An image state outside a dielectric in a pressing field

The image charge is 0.5, and its plane lies β = 1 behind the wall, so v = 0.125/(z + 1). In atomic units H = −½ d²/dz² + V on the continuum z > 0, with a hard wall at 0 and V = −v + 0.0001z. Enclose E, the third level.

Bounds are rounded outwards (lower ones down, upper ones up), and coefficients so as to lower each tangent and raise the parabola. Gaps and percentages come from the printed numbers.

Near 0, v ≈ 0.125 − 0.125z, and far out v ≈ 0.125/z − 0.125/z². Since V ≥ −0.125/z, the Coulomb level with two nodes, n = 3, gives E ≥ −0.125²/(2·3²) = −1/1152. V is convex in 1/z, so it lies above its tangent at z = 37, 0.007313 − 0.2555/z. Hence E ≥ 0.007313 − 0.2555²/(2·3²) ≥ 0.003686. V is concave in z², so it lies below the parabola −0.000056 + 0.000001114z² that touches at z = 60. Its frequency is ω = √0.000002228, so E ≤ −0.000056 + 5.5ω ≤ 0.008154.

Some values, each from the unrounded v:
z | z·v | V | tangent | parabola
2 | 0.0833 | −0.0415 | −0.120 | −5.15e-5
5 | 0.104 | −0.0203 | −0.0438 | −2.82e-5
10 | 0.114 | −0.0104 | −0.0182 | 5.54e-5
30 | 0.121 | −0.00103 | −0.00120 | 9.47e-4
40 | 0.122 | 9.51e-4 | 9.26e-4 | 0.00173
50 | 0.123 | 0.00255 | 0.00220 | 0.00273
80 | 0.123 | 0.00646 | 0.00412 | 0.00707
100 | 0.124 | 0.00876 | 0.00476 | 0.0111
300 | 0.125 | 0.0296 | 0.00646 | 0.100

Temple's E ≥ ⟨H⟩ − variance/(ρ − ⟨H⟩) needs a floor ρ under all but three levels. The tangent at z = 47, with n = 4, gives 0.00934 − 0.3408²/(2·4²) ≥ 0.00571, which is below E. Counting nodes in a staircase below V gives ρ = 0.0086.

Lehmann's and Ritz's bounds from z (1 + αz)exp(−αz), with a geometric sequence of α chosen afresh in each row. The moments (uncertified) are Ritz's, and the variance is that of the mixture with the highest Temple bound. Gaps are relative to the last ⟨v⟩.
functions | first α | ratio | ⟨z⟩ | ⟨v⟩ | variance | lower | upper | gap/⟨v⟩ | seconds, given the α
3 | 0.076 | 1.2 | 59.2 | 0.00350 | 1.6e-6 | 0.00557 | 0.00623 | 0.18 | 0.02
4 | 0.06 | 1.2 | 53.7 | 0.00389 | 1.3e-6 | 0.00566 | 0.00609 | 0.12 | 0.01
5 | 0.1 | 1.2 | 52.4 | 0.00373 | 3.1e-7 | 0.00591 | 0.00603 | 0.033 | 0.03
7 | 0.1 | 1.2 | 53.7 | 0.00362 | 1.0e-7 | 0.005988 | 0.006013 | 0.0069 | 0.03
10 | 0.09 | 1.2 | 53.0 | 0.00363 | 1.4e-8 | 0.0059965 | 0.0059995 | 8.3e-4 | 0.03
14 | 0.06 | 1.2 | 53.1 | 0.00363 | 4.6e-10 | 0.00599885 | 0.00599903 | 5.0e-5 | 0.04
19 | 0.04 | 1.2 | 53.1 | 0.00363 | 3.2e-11 | 0.005999000 | 0.005999012 | 3.3e-6 | 0.05

So 0.005999000 ≤ E ≤ 0.005999012. Half of the variance comes from z < 33 with three functions, and from z < 38 with 19. Relative to ⟨v⟩, the earlier lower bounds fall short of the best upper one by 189% (Coulomb) and 64% (tangent).

Varying the pressing field:
the pressing field | tangent | parabola | lower | upper
0.000035 | 0.001074 | 0.003616 | 0.0021348 | 0.0021352
0.00007 | 0.00256 | 0.006222 | 0.0043349 | 0.0043351
0.0001 | 0.003686 | 0.008154 | 0.0059990 | 0.0059991
0.00014 | 0.00507 | 0.010471 | 0.0080237 | 0.0080241
0.00028 | 0.00925 | 0.01736 | 0.0141278 | 0.0141281